The low levels of He₂H₇¹⁰⁺ as a piece of the honeycomb lattice

Nuclei 1–9, of charges 2, 2, 1, 1, 1, 1, 1, 1, 1, are fixed in the xy plane at (0,0), (0,4), (2,0), (2,4), (3,1), (3,3), (5,1), (5,3) and (6,2), with x in units of 0.3 and y in units of 0.3√3. An electron in ℝ³, at distances r₁, …, r₉ from them, has H = −½Δ − 2/r₁ − 2/r₂ − 1/r₃ − … − 1/r₉ in atomic units. Which levels lie below −5.28125, and in what order?

Bounds are rounded outwards (lower ones down, upper ones up). Gaps come from the printed bounds.

The point group C₂v makes the sites within {1,2}, {3,4}, {5,6} and {7,8} equivalent. Its 4 symmetry sectors are named here by a function that belongs to each, about the centroid, (s) being the invariant one. The second level of (s) is called 2(s). One s orbital on each of the 9 sites spans 5×(s) and 4×(y), and the 27 p orbitals span 9×(s), 9×(y), 5×(z) and 4×(yz).

The table gives the distances Rᵢⱼ and, from their unrounded values, the potential of the other charges Zⱼ and ⟨H⟩ (rounded up) in each nucleus's own 1s orbital.
site | to 1,2 | to 3,4 | to 5,6 | to 7,8 | to 9 | Σ Zⱼ/Rᵢⱼ | 1s energy
1 | 2.08 | 0.6, 2.16 | 1.04, 1.8 | 1.59, 2.16 | 2.08 | 6.18 | −7.79
3 | 0.6, 2.16 | 2.08 | 0.6, 1.59 | 1.04, 1.8 | 1.59 | 9.18 | −6.78
5 | 1.04, 1.8 | 0.6, 1.59 | 1.04 | 0.6, 1.2 | 1.04 | 9.76 | −7.34
7 | 1.59, 2.16 | 1.04, 1.8 | 0.6, 1.2 | 1.04 | 0.6 | 8.83 | −6.84
9 | 2.08 (×2) | 1.59 (×2) | 1.04 (×2) | 0.6 (×2) | – | 8.44 | −6.61

By Birman–Schwinger, the levels below −(3.25)²/2 are as many as the eigenvalues above 3.25 of Σ ZᵢPᵢₙ/n, where Zᵢ is site i's charge and Pᵢₙ projects on its shell n of Sturmians (hydrogen orbitals with exponent 3.25) in the inner product of −½Δ + 5.28125. Past shell N, replacing 1/n by 0 can only lower that count, and by 1/(N+1) only raise it. The larger count is finite once 11/(N+1) < 3.25, from N = 3 on. Interval arithmetic gives these numbers of levels in each sector, and of states in all:
N | (s) | (y) | (z) | others | states | time
2 | ≥1 | ≥0 | ≥0 | ≥0 | ≥1 | 10 ms
3 | 1–8 | 1–5 | 0–2 | 0–1 | 2–16 | 50 ms
4 | 2–4 | 1–3 | 1 | 0 | 4–8 | 70 ms
6 | 4 | 2 | 1 | 0 | 7 | 0.2 s
So exactly 7 states, not counting spin, lie below −5.28125.

Moving the exponent from 3.25 until a count changes encloses each level E.
level | N=4 (0.3 s) | N=6 (0.6 s) | N=10 (5.5 s) | functions | last gap/(−E)
1(s) | [−9.90, −8.81] | [−9.70, −9.53] | [−9.664, −9.642] | 1005 | 0.2%
2(s) | [−8.64, −6.44] | [−8.10, −7.66] | [−7.995, −7.929] | 1005 | 0.8%
3(s) | [−6.84, −4.43] | [−6.27, −5.85] | [−6.155, −6.096] | 1005 | 1%
4(s) | [−6.19, −4.02] | [−5.76, −5.35] | [−5.675, −5.634] | 1005 | 0.7%
1(y) | [−9.20, −6.98] | [−8.72, −8.33] | [−8.621, −8.562] | 975 | 0.7%
2(y) | [−7.43, −4.38] | [−6.76, −6.11] | [−6.603, −6.514] | 975 | 1%
1(z) | [−6.25, −5.45] | [−6.136, −6.054] | [−6.1237, −6.1187] | 755 | 0.08%
Of 14 pairs of levels in different sectors, these columns order 6, 11 and 13. N = 10 proves 1(s) < 1(y) < 2(s) < 2(y) < (3(s), 1(z), overlapping) < 4(s).

The counts are also what Lehmann's method needs. If (H−λ)(H+5.28125) is negative on the span of m independent trial functions of a sector, the top m of its counted levels lie above λ. With Ritz's upper bounds, even-tempered s, p, d and f Gaussians of that symmetry give
1(s) in [−9.656864, −9.656835], 2(s) in [−7.971750, −7.971697], 3(s) in [−6.13561, −6.13548] and 4(s) in [−5.66354, −5.66314] (503 functions, 74 s);
1(z) in [−6.12322, −6.12276] (212 functions, 38 s).
Taking the better of each pair of bounds, 1(s) < 1(y) < 2(s) < 2(y) < 3(s) < 1(z) < 4(s).

The first excitation, to 1(y), costs between 1.03 and 1.10.

With all lengths times 0.5, N = 10 gives 1(s) in [−16.331, −16.317], 1(y) in [−12.566, −12.530], 2(s) in [−11.316, −11.285], 2(y) in [−7.458, −7.415], 3(s) in [−7.616, −7.603], 1(z) in [−8.9737, −8.9705] and 4(s) in [−6.923, −6.903]. So on the way 2(y) crosses 3(s), 2(y) crosses 1(z) and 3(s) crosses 1(z).